Three strictly correlated electrons in a dome-shaped cloud

In continuous three-dimensional space, three electrons have a density ρ ∝ (1 − r²/4)³ for r < 2. Pairs at distance d repel with w = 1/d. V is the least mean repulsion of any plan, a joint distribution of the 3 positions with density ρ.

Bounds on V are rounded outwards (lower ones down, upper ones up), and percentages come from the printed numbers.

A first bound uses only ∫r²ρ = 3·(12/11) = 36/11. As Σ_{i<j} d² = 3Σ|r_i|² − |Σr_i|², the mean d² of the 3 pairs is at most 1·(36/11) ≈ 3.27, and since w is falling and convex in d², V is at least 3 times w at that d²: V ≥ 1.65.

Upper bounds. The mean number N(r) within r is 1, 2 at r = 0.822, 1.15. Cut ρ into 1200 thin shells of equal weight, deal them into 400 equally likely configurations, optimize each one's angles and rotate it at random. Placing electrons at N(r) = t, 1 + t, 2 + t for 0 < t < 1 gives V ≤ 1.81430, the zigzag t, 2 − t, 2 + t gives 1.78774, and annealing the deal gives 1.77756 (2 s).

Lower bounds. Suppose w ≥ g = u(r) + u(r′) + Σ_{l≤L} K_l(r, r′) P_l(cos θ) at all radii and mutual angles θ, where each kernel K_l is positive semidefinite. Summed over all pairs and self-pairs, its term is a sum of squared multipole moments, which average at least those of ρ (zero for l > 0). So V ≥ 2∫ρu + ½∬ρρK₀ − ½Σ∫ρK_l(r, r). A semidefinite program finds g in 16 radial splines, and interval arithmetic checks it everywhere, lowering it slightly where needed. Gaps to the best plan are relative to its repulsion:
L | unknowns | V ≥ | gap | time | g at r = r′ = 0.99
0 | 136 | 1.56820 | 12% | 5 s | 0.505
1 | 272 | 1.77711 | 0.025% | 7 s | 0.683 + 0.200 cos θ
2 | 408 | 1.77713 | 0.024% | 8 s | 0.683 + 0.199 cos θ
3 | 544 | no gain | 0.024% | 9 s | 0.683 + 0.200 cos θ
Terms of g under 0.0005 in size are left out.

So 1.77713 ≤ V ≤ 1.77756. What follows is uncertified.

The bound's derivative approximates the Kantorovich potential v = δV/δρ; a trap −v would balance the repulsion. The last three columns are averages over the best plan, for an electron at r and for the count within r:
r | N(r) | ρ | v − v(1.5) | r² × outward force | distance to nearest neighbour | count's variance
0.45 | 0.20 | 0.50 | 0.656 | 0.12 | 1.5 | 0.16
0.67 | 0.60 | 0.41 | 0.516 | 0.30 | 1.4 | 0.24
0.79 | 0.91 | 0.35 | 0.435 | 0.42 | 1.5 | 0.31
0.89 | 1.20 | 0.30 | 0.367 | 0.53 | 1.5 | 0.20
0.99 | 1.51 | 0.25 | 0.301 | 0.64 | 1.6 | 0.33
1.1 | 1.85 | 0.20 | 0.230 | 0.77 | 1.6 | 0.61
1.2 | 2.14 | 0.15 | 0.168 | 0.87 | 1.6 | 0.60
1.3 | 2.40 | 0.11 | 0.109 | 0.97 | 1.6 | 0.51
1.5 | 2.78 | 0.049 | 0 | 1.15 | 1.7 | 0.22

How closely the rounded series for g follow w at r = r′ = 0.99 (rounded and not yet lowered, they can slightly exceed it):
θ | w | L = 1 | L = 2 | L = 3
15° | 3.869 | 0.876 | 0.875 | 0.876
30° | 1.951 | 0.856 | 0.855 | 0.856
45° | 1.320 | 0.824 | 0.824 | 0.824
60° | 1.010 | 0.783 | 0.783 | 0.783
75° | 0.830 | 0.735 | 0.735 | 0.735
90° | 0.714 | 0.683 | 0.683 | 0.683
105° | 0.637 | 0.631 | 0.631 | 0.631
120° | 0.583 | 0.583 | 0.584 | 0.583
150° | 0.523 | 0.510 | 0.511 | 0.510
180° | 0.505 | 0.483 | 0.484 | 0.483

Each program's dual is a relaxed pair distribution. In any plan 3 + 2⟨Σ_{i<j} P_l(cos θ)⟩ is a mean square, but these distributions need to keep it nonnegative only for l ≤ L:
l | L = 1 | L = 2 | L = 3 | plan
1 | 0.04 | 0.04 | 0.04 | 0.03
2 | 2.3 | 2.3 | 2.3 | 2.3
3 | 5 | 5 | 5 | 5
4 | 1.4 | 1.4 | 1.4 | 1.5
5 | 2.5 | 2.5 | 2.5 | 2.5
6 | 5 | 5 | 5 | 4

Some of the plan's configurations, as radii and angles from the outermost, with their repulsion before rounding:
1.4 at 0°, 1.3 at 124°, 0.35 at 116°: repulsion 1.70
1.3 at 0°, 1.2 at 118°, 0.52 at 119°: repulsion 1.78
1.5 at 0°, 0.89 at 115°, 0.62 at 112°: repulsion 1.78
1.5 at 0°, 0.77 at 112°, 0.71 at 112°: repulsion 1.77
1.1 at 0°, 0.93 at 117°, 0.79 at 119°: repulsion 1.85